A quantum dot of 23 unit cubes in four layers

Layer 1:
· · · · · ·
· A B · · ·
· · · · · ·
· · · · · ·

Layer 2:
· C · · · ·
D E F · · ·
· G H · · ·
I · · · · ·

Layer 3:
· J · · · ·
· K · · · ·
· L M N O P
Q R S T · ·

Layer 4:
· · · · · ·
· · · · · ·
· · U V · ·
· W · · · ·

Layers are stacked along z, with x to the right and y up the page. Bound the lowest eigenvalue λ of the continuum −∇² in the union of A to W, with ψ = 0 on its surface. How much does λ rise when one cube is removed?

Bounds, including those on each rise, are rounded outwards (lower ones down, upper ones up). Gaps and rises come from the printed bounds.

Enlarging the dot lowers λ, so the enclosing 6×4×4 box gives λ ≥ π²(1/36 + 1/16 + 1/16) ≥ 1.507. The ball of the same volume 23, with a radius just under 1.7642, lies lower too (Faber–Krahn), so λ ≥ π²/1.7642² ≥ 3.171. Along a wall-to-wall chord of length ℓ, the kinetic energy is at least π²/ℓ² per unit probability. Summed over the axis-parallel chords through a point, 1/ℓ² is 1/9 + 1/9 + 1/9 = 1/3 in E; 1/25 + 1/16 + 1/4 = 141/400 in L; 1/16 + 1/16 + 1/4 = 3/8 in R; 1/25 + 1/9 + 1/4 = 361/900 in M; 1/25 + 1/4 + 1/4 = 27/50 in N; 1/9 + 1/4 + 1/4 = 11/18 in F, G and H; and no less in A, B, C, D, I, J, K, O, P, Q, S, T, U, V and W. So λ ≥ π²/3 ≥ 3.289.

A plane section, which costs at least its own lowest level (certified separately), can replace two of the chords. Each cube then pays for its section and for the chord normal to it.

normal | sections and their lower bounds | a cheapest cube | λ ≥
x | ACEGJKLRW 3.20; BFHMSU 7.53; NTV 9.58; IQ 12.33; D, O, P 19.73 | L: 3.20 + π²/25 | 3.59
y | GHLMNOPUV 3.60; ABDEFK 4.31; IQRSTW 7.65; CJ 12.33 | L: 3.60 + π²/16 | 4.21
z | JKLMNOPQRST 3.35; CDEFGH 4.31; AB, UV 12.33; I, W 19.73 | K: 3.35 + π²/9 | 4.44

The inscribed 1×3×2 box CEGJKL gives λ ≤ 49π²/36 ≤ 13.44. A better trial state mixes the normalized ground states of four boxes, each extended by zero: u₁ on CEGJKL (1×3×2, level 13.44), u₂ on ABEF (2×1×2, level 14.81), u₃ on EFGH (2×2×1, level 14.81) and u₄ on GHLM (2×1×2, level 14.81). Where they overlap, (∫uᵢuⱼ, ∫∇uᵢ·∇uⱼ) is (0.136, 0.151) for u₁u₂; (0.291, 1.77) for u₁u₃; (0.214, 1.30) for u₁u₄; (0.360, 2.67) for u₂u₃ and u₃u₄. These are rounded to the safe side, and ψ = 10u₁ + 6u₂ + 8u₃ + 5u₄ has ∫ψ² ≥ 372.64 and ∫|∇ψ|² ≤ 4096.49, so λ ≤ 11.00.

Hersch's method gives each shared face its own number p, and adds p∫ψ² over that face to the energy on one side and −p∫ψ² on the other, which changes nothing in total. Each cube then separates into intervals with these Robin coefficients at their ends (∞ at walls), and λ is at least the lowest cube's level. The table gives each interval's two coefficients and its ground state, with rounded constants and coordinates measured within the cube, and adds up the exact levels, each rounded down.

cube | x ends: ground state | y | z | level ≥
A | (∞, 0.3): sin(1.74x) | (∞, ∞): sin(πy) | (∞, −2.4): sinh(2.36z) | 3.03 + 9.86 − 5.56 = 7.33
B | (−0.3, ∞): sin(1.35(1−x)) | (∞, ∞): sin(πy) | (∞, −2.1): sinh(2.03z) | 1.82 + 9.86 − 4.12 = 7.56
C | (∞, ∞): sin(πx) | (−2.7, ∞): sinh(2.67(1−y)) | (∞, 1.5): sin(2.17z) | 9.86 − 7.16 + 4.72 = 7.42
D | (∞, −3.5): sinh(3.49x) | (∞, ∞): sin(πy) | (∞, ∞): sin(πz) | −12.21 + 9.86 + 9.86 = 7.51
E | (3.5, 0.9): sin(1.64x + 0.44) | (0.3, 2.7): sin(1.33(1−y) + 0.46) | (2.4, 1.5): cos(1.69z − 0.96) | 2.67 + 1.77 + 2.84 = 7.28
F | (−0.9, ∞): sin(0.542(1−x)) | (−0.4, ∞): sin(1.26(1−y)) | (2.1, ∞): sin(2.31(1−z)) | 0.29 + 1.59 + 5.33 = 7.21
G | (∞, 0.3): sin(1.74x) | (∞, −0.3): sin(1.35y) | (∞, 0): sin(πz/2) | 3.03 + 1.82 + 2.46 = 7.31
H | (−0.3, ∞): sin(1.35(1−x)) | (∞, 0.4): sin(1.79y) | (∞, −0.1): sin(1.50z) | 1.82 + 3.20 + 2.26 = 7.28
I | (∞, ∞): sin(πx) | (∞, ∞): sin(πy) | (∞, −3.5): sinh(3.49z) | 9.86 + 9.86 − 12.21 = 7.51
J | (∞, ∞): sin(πx) | (−1.3, ∞): sinh(0.978(1−y)) | (−1.5, ∞): sinh(1.29(1−z)) | 9.86 − 0.96 − 1.66 = 7.24
K | (∞, ∞): sin(πx) | (−1, 1.3): sinh(0.956(1−y) + 0.94) | (−1.5, ∞): sinh(1.29(1−z)) | 9.86 − 0.92 − 1.66 = 7.28
L | (∞, 0.3): sin(1.74x) | (1.1, 1): cos(1.33y − 0.69) | (0, ∞): cos(πz/2) | 3.03 + 1.77 + 2.46 = 7.26
M | (−0.3, 1.6): sin(0.752(1−x) + 0.44) | (2, ∞): sin(2.29(1−y)) | (0.1, 2.6): sin(1.22(1−z) + 0.44) | 0.56 + 5.23 + 1.47 = 7.26
N | (−1.6, 3.5): sinh(1.54(1−x) + 0.47) | (1.5, ∞): sin(2.17(1−y)) | (∞, 1.8): sin(2.25z) | −2.39 + 4.72 + 5.04 = 7.37
O | (−3.5, 3.5): exp(−3.5x) | (∞, ∞): sin(πy) | (∞, ∞): sin(πz) | −12.25 + 9.86 + 9.86 = 7.47
P | (−3.5, ∞): sinh(3.49(1−x)) | (∞, ∞): sin(πy) | (∞, ∞): sin(πz) | −12.21 + 9.86 + 9.86 = 7.51
Q | (∞, −3): sinh(2.98x) | (∞, ∞): sin(πy) | (3.5, ∞): sin(2.52(1−z)) | −8.91 + 9.86 + 6.34 = 7.29
R | (3, −0.1): sin(1.12x + 0.36) | (∞, −1.1): sinh(0.553y) | (∞, 3.5): sin(2.52z) | 1.26 − 0.31 + 6.34 = 7.29
S | (0.1, 1.3): cos(1.01x − 0.099) | (∞, −2): sinh(1.92y) | (∞, ∞): sin(πz) | 1.01 − 3.67 + 9.86 = 7.20
T | (−1.3, ∞): sinh(0.978(1−x)) | (∞, −1.5): sinh(1.29y) | (∞, ∞): sin(πz) | −0.96 − 1.66 + 9.86 = 7.24
U | (∞, 0.9): sin(1.99x) | (∞, ∞): sin(πy) | (−2.6, ∞): sinh(2.57(1−z)) | 3.97 + 9.86 − 6.61 = 7.22
V | (−0.9, ∞): sin(0.542(1−x)) | (∞, ∞): sin(πy) | (−1.8, ∞): sinh(1.68(1−z)) | 0.29 + 9.86 − 2.82 = 7.33
W | (∞, ∞): sin(πx) | (∞, ∞): sin(πy) | (−3.5, ∞): sinh(3.49(1−z)) | 9.86 + 9.86 − 12.21 = 7.51

Hence λ ≥ 7.20, set by S, which beats the planes' 4.44. Subdividing tightens this. Each row below uses the optimal p on its grid for the lower bound, and Rayleigh–Ritz with piecewise triquadratic functions for the upper one. Graded parts grow as 1:3:5 from both ends.

parts per side | numbers p | functions | lower | upper | gap/upper | time
1 | 30 | 61 | 7.29 | 9.19 | 21% | 10 ms
2 equal | 396 | 915 | 7.87 | 8.97 | 12% | 70 ms
4 equal | 3792 | 9415 | 8.33 | 8.87 | 6.1% | 0.9 s
4 graded | 3792 | 9415 | 8.45 | 8.83 | 4.3% | 1.1 s
6 graded | 13500 | 34331 | 8.61 | 8.81 | 2.3% | 7.6 s

Removing a cube can only raise λ. The same method encloses the new level, here for seven of the cubes, favouring the well-occupied ones, beside the (uncertified) probability that each held before. Rises are measured from [8.61, 8.81].

removed | probability | lower | upper | rise
E, which cuts off D | 25% | 9.67 | 10.01 | 9.7% to 17%
F | 7.4% | 9.43 | 9.78 | 7.0% to 14%
G | 16% | 10.33 | 10.65 | 17% to 24%
L | 13% | 9.89 | 10.28 | 12% to 20%
M | 12% | 9.34 | 9.68 | 6.0% to 13%
R, which cuts off W and IQ | 1.7% | 8.72 | 9.09 | at most 5.6%
S | 2.2% | 8.75 | 9.10 | at most 5.7%